Three-index conditions on a few orbitals: acrolein (H₂CCHCHO) with C3–O at 2 Å, (8e, 8o)

The model geometry is planar Cs, with these bond lengths in Å: C1–C2 1.33; C2–C3 1.46; C3–O 1.20; C1–H1 1.08; C1–H2 1.08; C2–H3 1.08; C3–H4 1.11. Angles: C3–C2–C1 122°, O–C3–C2 125°, H3–C2–C1 122°, H1–C1–C2 122°, H2–C1–C2 121°, H4–C3–C2 114°. Dihedrals: O–C3–C2–C1 180°, C3–C2–C1–H1 180°. From there C3–O is set to 2 Å, the pieces moving rigidly. H is the Coulomb Hamiltonian of 8 electrons in the 8 natural orbitals of a ¹A′ CASSCF/6-31G solution, with 11 inner orbitals (11 a′) kept full. This finite model is defined by its integrals in double precision, and its lower bounds say nothing about the continuum.

Orbitals (Cs labels; main atomic weights):
1 (a′): σ(C2–C3); C2 2p 38%, C3 2p 33%
2 (a″): π(C–C); C2 2p 49%, C1 2p 35%
3 (a′): σ(C3–O); O 2p 58%, C3 2p 32%
4 (a″): π(C3–O); O 2p 58%, C3 2p 28%
5 (a″): π*(C3–O); O 2p 41%, C3 2p 40%
6 (a′): σ*(C3–O); O 2p 42%, C3 2p 39%
7 (a″): π*(C–C); C2 2p 50%, C1 2p 34%
8 (a′): σ*(C2–C3); C3 2p 33%, C2 2p 30%, C2 2s 19%

The determinant Φ with occupations |22220000⟩ lies at −190.3649 hartree. E is H's lowest singlet eigenvalue, in millihartree (mEh) from there, and −E will be called the correlation energy. On which orbitals must T1 and T2′ be imposed to mend the DQG lower bound?

Energy bounds are rounded outwards (lower ones down, upper ones up). The gaps and percentages that follow come from the printed numbers.

⟨H⟩ is linear in the one- and two-electron density matrices (the moments), so its minimum under conditions that every state obeys is a lower bound, here certified in interval arithmetic. The minimizing moments are called the optimum. With annihilators a, occupations n = a†a and their total N, ⟨B†B⟩ ≥ 0 for any linear combination B of monomials aa (D), a†a† (Q) or a†a (G). For aaa (T1) or a†aa (T2), the three-electron terms cancel in ⟨B†B + BB†⟩ ≥ 0. T2′ is ⟨B†B + CC†⟩ ≥ 0, where C is of type a†aa and B adds single annihilators to it. The moments are spin-invariant, and obey the sum rules ⟨X(N − 8)⟩ = ⟨XS_z⟩ = 0 for X = 1 or a†a.

Full CI (900 ¹A′ functions) gives a state Ψ with the leading weights |22220000⟩ 0.605, |22202000⟩ 0.185, |22111100⟩ 0.051, |22020200⟩ 0.045, |21211010⟩ 0.031, |22002200⟩ 0.029 and occupations 1.978, 1.906, 1.774, 1.454, 0.549, 0.228, 0.091, 0.021. Ψ proves E ≤ −287.82 and is numerically exact, so a lower bound's gap to that is its own slack. DQG gives E ≥ −314.3 in 0.4 s, a gap of 26.48 mEh, or 9.2% of the correlation energy.

Restricted to k orbitals, T1 and T2′ are matrices with one row for each operator, or k(2k² − k + 1) spin-adapted rows. The DQG optimum, with (uncertified) occupations 1.969, 1.894, 1.776, 1.507, 0.493, 0.237, 0.096, 0.029, violates them by over 10⁻⁵ on 7 of the 28 pairs, 51 of the 56 triples and 70 of the 70 quadruples of orbitals. An eigenvalue is the least value of a condition's mean square over B with coefficients of norm 1. Each line below adds the conditions on one of the most violated sets to DQG, or on all sets of a size at once, as separate matrices.
orbitals | rows | lowest eigenvalue | E ≥ | DQG gap closed
{3,4} | 14 | −0.0054 | −314.2 | 0.4%
{3,7} | 14 | −0.0051 | −314.3 | 0%
{4,5,6} | 48 | −0.018 | −314.0 | 1.1%
{3,4,6} | 48 | −0.015 | −312.7 | 6.0%
{3,4,5} | 48 | −0.014 | −313.9 | 1.5%
{3,4,5,6} | 116 | −0.036 | −310.9 | 13%
{2,3,6,7} | 116 | −0.026 | −313.5 | 3.0%
{1,4,5,6} | 116 | −0.023 | −313.9 | 1.5%
{4,5,6,7} | 116 | −0.020 | −313.5 | 3.0%
all pairs | 392 | – | −314.0 | 1.1%
all triples | 2688 | – | −311.5 | 11%
all quadruples | 8120 | – | −305.43 | 33%

Now grow the best of those quadruples, 3 [σ(C3–O)], 4 [π(C3–O)], 5 [π*(C3–O)] and 6 [σ*(C3–O)], by adding each time the orbital that exposes the lowest eigenvalue. The DQG optimum violates T1 on the set. For B = a₆↑a₄↑a₃↑ (braces are anticommutators), {B†, B} = n₃↑n₄↑n₆↑ + (1−n₃↑)(1−n₄↑)(1−n₆↑) = 1 − n₃↑ − n₄↑ − n₆↑ + n₃↑n₄↑ + n₃↑n₆↑ + n₄↑n₆↑ has the mean 0.002 in Ψ, but −0.011 in that optimum.
The DQG optimum violates T2′ on the set. For B = a†₅↓a₆↑a₃↑, {B†, B} = n₃↑(1−n₅↓)n₆↑ + (1−n₃↑)n₅↓(1−n₆↑) = n₅↓ − n₃↑n₅↓ + n₃↑n₆↑ − n₅↓n₆↑ has the mean 0.003 in Ψ, but −0.011 in that optimum. With 116 rows on {3,4,5,6} (0.4 s), E ≥ −310.9: 13% of the DQG gap is closed.

Adding orbital 1, 2, 7 or 8 would expose an eigenvalue of −0.010, −0.020, −0.019 or −0.0052, so 2 [π(C–C)] is next. The previous optimum violates T1 on the enlarged set. Take B₁ = a₅↑a₄↑a₂↑ and B₂ = a₆↑a₄↑a₃↑.
rounded mean of | Ψ | optimum
{B₁†, B₁} = n₂↑n₄↑n₅↑ + (1−n₂↑)(1−n₄↑)(1−n₅↑) = 1 − n₂↑ − n₄↑ − n₅↑ + n₂↑n₄↑ + n₂↑n₅↑ + n₄↑n₅↑ | 0.015 | 0.007
{B₂†, B₂} = n₃↑n₄↑n₆↑ + (1−n₃↑)(1−n₄↑)(1−n₆↑) | 0.002 | 0.001
{B₁†, B₂} = [n₄↑ + (1−n₄↑)]a†₂↑a†₅↑a₆↑a₃↑ = a†₂↑a†₅↑a₆↑a₃↑ | 0.001 | 0.009
In the last column the cross term's size exceeds the Cauchy–Schwarz limit √(0.007×0.001) = 0.003. For B = B₁ − B₂, ⟨B†B + BB†⟩ = 0.007 + 0.001 − 2×0.009 = −0.010, against 0.015 in Ψ.
The previous optimum violates T2′ on the enlarged set. Take B₁ = a†₃↓a₃↑a₂↑ and B₂ = a†₃↓a₄↑a₃↑.
rounded mean of | Ψ | optimum
{B₁†, B₁} = n₂↑n₃↑(1−n₃↓) + (1−n₂↑)(1−n₃↑)n₃↓ = n₃↓ + n₂↑n₃↑ − n₂↑n₃↓ − n₃↑n₃↓ | 0.0298 | 0.0257
{B₂†, B₂} = n₃↑(1−n₃↓)n₄↑ + (1−n₃↑)n₃↓(1−n₄↑) | 0.0040 | 0.0034
{B₁†, B₂} = −[n₃↑(1−n₃↓) − (1−n₃↑)n₃↓]a†₂↑a₄↑ = −(n₃↑ − n₃↓)a†₂↑a₄↑ | 0.0051 | 0.0124
In the last column the cross term's size exceeds the Cauchy–Schwarz limit √(0.0257×0.0034) = 0.0093. For B = B₁ − 2B₂, ⟨B†B + BB†⟩ = 0.0257 + 4×0.0034 − 4×0.0124 = −0.0103, against 0.0254 in Ψ. With 230 rows on {2,3,4,5,6} (0.5 s), E ≥ −308.6: 22% of the DQG gap is closed.

Adding orbital 1, 7 or 8 would expose an eigenvalue of −0.013, −0.024 or −0.0080, so 7 [π*(C–C)] is next. The previous optimum violates T1 on the enlarged set. For B = a₇↑a₄↑a₂↑, {B†, B} = n₂↑n₄↑n₇↑ + (1−n₂↑)(1−n₄↑)(1−n₇↑) = 1 − n₂↑ − n₄↑ − n₇↑ + n₂↑n₄↑ + n₂↑n₇↑ + n₄↑n₇↑ has the mean 0.0015 in Ψ, but −0.0018 in that optimum.
The previous optimum violates T2′ on the enlarged set. Take B₁ = a†₆↓a₆↑a₂↑ and B₂ = a†₅↓a₇↑a₂↑.
rounded mean of | Ψ | optimum
{B₁†, B₁} = n₂↑n₆↑(1−n₆↓) + (1−n₂↑)(1−n₆↑)n₆↓ = n₆↓ + n₂↑n₆↑ − n₂↑n₆↓ − n₆↑n₆↓ | 0.0312 | 0.0335
{B₂†, B₂} = n₂↑(1−n₅↓)n₇↑ + (1−n₂↑)n₅↓(1−n₇↑) | 0.0046 | 0.0019
{B₁†, B₂} = −[n₂↑ + (1−n₂↑)]a†₅↓a†₆↑a₇↑a₆↓ = −a†₅↓a†₆↑a₇↑a₆↓ | −0.0047 | −0.0108
In the last column the cross term's size exceeds the Cauchy–Schwarz limit √(0.0335×0.0019) = 0.0080. For B = B₁ + 3B₂, ⟨B†B + BB†⟩ = 0.0335 + 9×0.0019 − 6×0.0108 = −0.0142, against 0.0444 in Ψ. With 402 rows on {2,3,4,5,6,7} (0.9 s), E ≥ −304.48: 37% of the DQG gap is closed.

Adding orbital 1 or 8 would expose an eigenvalue of −0.017 or −0.011, so 1 [σ(C2–C3)] is next. With 644 rows on {1,2,3,4,5,6,7} (2.1 s), E ≥ −299.83: 55% of the DQG gap is closed.

Orbital 8 [σ*(C2–C3)] comes last. With 968 rows on {1,2,3,4,5,6,7,8} (5.2 s), E ≥ −291.50: 86% of the DQG gap is closed, and 3.68 mEh (1.3% of the correlation energy) is left.

Leaving one orbital out loses part of the full gain, from DQG to T1 and T2′ on all orbitals:
orbital | occupation in Ψ | E ≥ | share of the full gain lost
1 [σ(C2–C3)] | 1.978 | −301.44 | 44%
2 [π(C–C)] | 1.906 | −302.44 | 48%
3 [σ(C3–O)] | 1.774 | −302.33 | 48%
4 [π(C3–O)] | 1.454 | −304.44 | 57%
5 [π*(C3–O)] | 0.549 | −304.21 | 56%
6 [σ*(C3–O)] | 0.228 | −302.68 | 49%
7 [π*(C–C)] | 0.091 | −301.87 | 45%
8 [σ*(C2–C3)] | 0.021 | −299.83 | 37%

So 7 of the 8 orbitals, with 67% of the rows, bring 63% of what all 8 gain.